Bounds on the spread of a π₂ hole in p-quinone methide

p-Quinone methide, C₇H₆O, is the planar ring C(O)–CH–CH–C(CH₂)–CH–CH, numbered 1 to 6 in that order, with O7 on C1 and C8 on C4. The ring atoms lie on a circle in the yz plane, with z pointing from its centre to C1 and numbers increasing from +z towards +y, and outside bonds are radial (120° angles within substituents). Its bonds, and their symmetric copies, are C1–C2 = 1.48, C2–C3 = 1.36, C3–C4 = 1.46, C1–O7 = 1.23, C4–C8 = 1.36 and C–H = 1.09 Å. Ĥ is the Coulomb Hamiltonian of 8 π electrons (48 more are frozen) in 8 orbitals: π₁² π₂² π₃² π₄² of Hartree–Fock (RHF) in cc-pVDZ, and the 4 virtual π combinations closest to the STO-3G space. Its rounded integrals define a finite-basis problem, not the continuum one. Energies are in eV, with totals counted from E(RHF) = −343.420 Eh. The Fock levels are π₁ −14.98 (29% on C1), π₂ −12.98 (29% on C4), π₃ −10.36, π₄ −8.92 (31% on C8), π₅ 2.96 (29% on C8), π₆ 6.80, π₇ 8.19 (30% on C1) and π₈ 12.31. Percentages are uncertified weights of orbitals on atoms and, below, of vectors in excitations i → a of the RHF determinant (only the largest are listed).

ψ is the lowest of 924 ¹A₁ states (in C₂v). An electron is suddenly removed from π₂. Bound the probability F(t) that the ion is left less than t above ψ, from k Lanczos steps on the normalized hole state. Their diagonal and off-diagonal elements a_k and b_k are fixed by its first 2k energy moments (ψ comes from an untimed, verified diagonalization). Bounds are rounded outwards. Widths are taken from the printed bounds; other table entries, intermediate steps and diagnostics use unrounded values.

The π₂ spin orbital has occupation 0.9701, and its hole spreads over 1204 ²B₁ states with mean a₁ = 13.607, against Koopmans' 12.98. The variance, b₁² = 3.606², is 20% π₁ π₄ → π₅, 14% π₁ π₂ → π₅ and 13% π₄² → π₅. By Cantelli, F(10) ≤ 3.606²/(3.606² + 3.607²) ≈ 0.500 and F(22) ≥ 8.393²/(3.606² + 8.393²) ≈ 0.844.

With a₂ = 24.007 and b₂ = 6.358, the orthonormal polynomials at t = 16 are p₁ = 2.393/3.606 = 0.6636 and p₂ = (−8.007×0.6636 − 3.606)/6.358 = −1.4029. So a line at 16 can hold at most 1/(1 + 0.6636² + 1.4029²) ≈ 0.294. It does so when the Lanczos matrix is extended to 3×3 with the diagonal element 16 − 6.358×0.6636/(−1.4029) ≈ 19.0, which gives the rounded weights 0.6688 at 11.7, 0.2934 at 16 and 0.0378 at 28.9. By the Chebyshev–Markov–Stieltjes inequalities, its weight below t, without and with that line, encloses the true one: F(16) is in [0.668, 0.963]. No gap is needed.

The chain goes on with (a, b) = (26.5, 11.0), (34.1, 11.7), …, and 32 steps take 28 ms. The table bounds F(t), and its last row the most that any cell of a fine partition of the energy axis can hold:
t | k = 1 | k = 2 | k = 4 | k = 8 | k = 16 | k = 32
10 | [0, 0.500] | [0, 0.214] | [0, 0.073] | [0, 0.004] | [0, 0.001] | [0, 0.001]
12 | [0, 0.835] | [0, 0.786] | [0, 0.777] | [0.214, 0.667] | [0.518, 0.623] | [0.612, 0.613]
13 | [0, 0.973] | [0.035, 0.942] | [0.250, 0.884] | [0.554, 0.714] | [0.603, 0.638] | [0.612, 0.614]
14 | [0.011, 1] | [0.309, 0.952] | [0.524, 0.911] | [0.599, 0.834] | [0.610, 0.753] | [0.621, 0.636]
15 | [0.129, 1] | [0.538, 0.958] | [0.649, 0.932] | [0.670, 0.925] | [0.775, 0.909] | [0.882, 0.889]
16 | [0.305, 1] | [0.668, 0.963] | [0.718, 0.948] | [0.819, 0.930] | [0.867, 0.918] | [0.885, 0.895]
18 | [0.597, 1] | [0.788, 0.973] | [0.807, 0.965] | [0.893, 0.939] | [0.900, 0.934] | [0.916, 0.928]
22 | [0.844, 1] | [0.871, 0.995] | [0.904, 0.982] | [0.920, 0.969] | [0.927, 0.961] | [0.931, 0.954]
any one line | ≤ 1 | ≤ 0.94 | ≤ 0.84 | ≤ 0.65 | ≤ 0.62 | ≤ 0.62

Diagonalization (uncertified) finds the main lines 0.61 at 11.70 (57% π₂ hole), 0.013 at 13.61 (57% π₁ hole), 0.26 at 14.41 (38% π₄² → π₅) and 0.017 at 17.16 (22% π₄² → π₇). By k = 32, at least 38% of the π₂ hole is provably outside its strongest line.

For each hole, the same bounds on F at a window's two ends bound the weight in it:
hole | occupation | a₁ | b₁ | k | heaviest Ritz line | window | weight in it
π₁ | 0.976 | 15.66 | 3.46 | 32 | 0.618 at 13.61 | 12 to 16 | [0.644, 0.647]
π₂ | 0.970 | 13.61 | 3.61 | 32 | 0.613 at 11.70 | 10 to 14 | [0.621, 0.636]
π₃ | 0.963 | 10.96 | 2.51 | 32 | 0.930 at 10.36 | 8 to 12 | [0.930, 0.931]
π₄ | 0.945 | 9.75 | 3.33 | 32 | 0.929 at 8.93 | 7 to 11 | [0.929, 0.930]